Is Seidl's plan optimal for three particles with a Gaussian repulsion?

On a continuous line, the unit cells from x = 0 to 9 have constant densities ρ = A 0.9, B 0.6, C 0.5, D 0.3, E 0.2, F 0.2, G 0.1, H 0.1, J 0.1. Pairs at distance d repel with w = exp(−d²/12.25). V is the least mean repulsion of any plan, a joint distribution of the 3 positions with density ρ.

Bounds on V are rounded outwards (lower ones down, upper ones up), and percentages come from the printed numbers. Numbers after “at least” are rounded down, and those after “within” up, as is the constant κ.

With ∫xρ = 7.9 and ∫x²ρ = 35.80, the mean d² of a pair is at most (35.80 − 62.41/3) ≈ 15.0, which would need a fixed centre of mass. As w is falling and convex in d², V ≥ 0.881.

The running totals of ρ are 0.9, 1.5, 2, 2.3, 2.5, 2.7, 2.8, 2.9, 3. Seidl's plan puts particles where they reach t, t + 1 and t + 2, for t uniform in (0, 1), moving linearly through
t | positions | repulsion, at the unrounded positions
0 | 0, 1.17, 3 | 2.135
0.3 | 0.33, 1.67, 4 | 1.840
0.5 | 0.56, 2, 5 | 1.522
0.7 | 0.78, 2.4, 6 | 1.262
0.8 | 0.89, 2.6, 7 | 1.041
0.9 | 1, 2.8, 8 | 0.896
1 | 1.17, 3, 9 | 0.820
Integrating over t gives V ≤ 1.504846. The plan would be optimal if w were convex in d, but w is concave below d ≈ 2.47. The tangent at d = 3.93 stays under w down to 0, and using it on that stretch makes w convex and gives V ≥ 1.358749. The two differ because neighbours come within 1.17.

A plan on cell centres becomes a continuous one, with the same distances, when all particles slide together across their cells. This one gives V ≤ 1.527:
probability | cells | d | repulsion, rounded
0.1 | ABD | 1, 3, 2 | 0.922 + 0.480 + 0.721 = 2.123
0.2 | ABE | 1, 4, 3 | 0.922 + 0.271 + 0.480 = 1.673
0.2 | ABF | 1, 5, 4 | 0.922 + 0.130 + 0.271 = 1.323
0.2 | ACD | 2, 3, 1 | 0.721 + 0.480 + 0.922 = 2.123
0.1 | ACG | 2, 6, 4 | 0.721 + 0.053 + 0.271 = 1.045
0.1 | ACH | 2, 7, 5 | 0.721 + 0.018 + 0.130 = 0.869
0.1 | BCJ | 1, 7, 6 | 0.922 + 0.018 + 0.053 = 0.993

For a lower bound, take any plan and round each coordinate up or down at random, independently and without bias, to a mesh of spacing h. That adds a variance of h²/6 on average, so if w″ ≤ κ the repulsion rises by at most κh²/6 for each pair, or κh²/2 in all. Here w″ peaks at d² = 18.375, and κ = 0.0729 suffices. Whatever the plan, each cell's weight goes equally to its ends, giving node occupations m. So for any potential u on the nodes, the rounded plan costs at least the mesh bound, Σmu + min(repulsion − Σu), minimized over all their configurations. For h = 1, with an optimal u rounded:
x = 0, 1, 2, 3, 4, 5, 6, 7, 8, 9: m = 0.45, 0.75, 0.55, 0.4, 0.25, 0.2, 0.15, 0.1, 0.1, 0.05; u = 1.236, 1.514, 1.58, 1.457, 1.088, 0.705, 0.419, 0.202, 0.09, 0
Rounded down, Σmu is 3.6485 and the minimum is −2.1916, with particles at 1, 2 and 7.

Finer meshes, with upper bounds from sliding plans across cells of side h (the best of which stands for V in gap/V), give
h | nodes | mesh bound | κh²/2, rounded up | V ≥ | V ≤ | gap/V | time
1 | 10 | 1.456 | 0.037 | 1.419 | 1.527 | 7.3% | 0.01 s
1/2 | 19 | 1.4813 | 0.0092 | 1.4721 | 1.4975 | 1.7% | 0.01 s
1/4 | 37 | 1.4872 | 0.0023 | 1.4849 | 1.4909 | 0.40% | 0.02 s
1/8 | 73 | 1.48847 | 0.00057 | 1.48790 | 1.48943 | 0.10% | 0.06 s
1/16 | 145 | 1.48880 | 0.00015 | 1.48865 | 1.48905 | 0.027% | 0.4 s
1/32 | 289 | 1.488887 | 0.000036 | 1.488851 | 1.488949 | 0.0066% | 3 s

In the finest mesh plan, particles can coincide, and the centre of mass has variance 0.50, against 0.71 in Seidl's. A particle's mean distance to its nearest neighbour, by its cell, is (uncertified)
cell | A | B | C | D | E | F | G | H | J
Seidl's plan | 1.45 | 1.39 | 1.66 | 2.08 | 2.67 | 3.30 | 4.00 | 4.80 | 5.60
mesh plan | 1.63 | 0.87 | 1.31 | 1.22 | 2.96 | 3.97 | 4.31 | 5.02 | 5.75

The best of these bounds are 1.488851 ≤ V ≤ 1.488949, so Seidl's plan is too high by at least 1.0%. Changing the range in w = exp(−d²/s), and taking the better of the mesh h = 1/16 and the bounds from Seidl's plan:
s | V ≥ | V ≤ | Seidl's plan | which is
1 | 0.1309 | 0.1310 | 0.1310 | optimal, as the tangent at d = 1.13 leaves w unchanged at all its distances
4 | 0.751960 | 0.752612 | 0.753899 | too high by at least 0.17%
30.25 | 2.0791 | 2.0794 | 2.1188 | too high by at least 1.8%
110.25 | 2.6578 | 2.6580 | 2.6880 | too high by at least 1.1%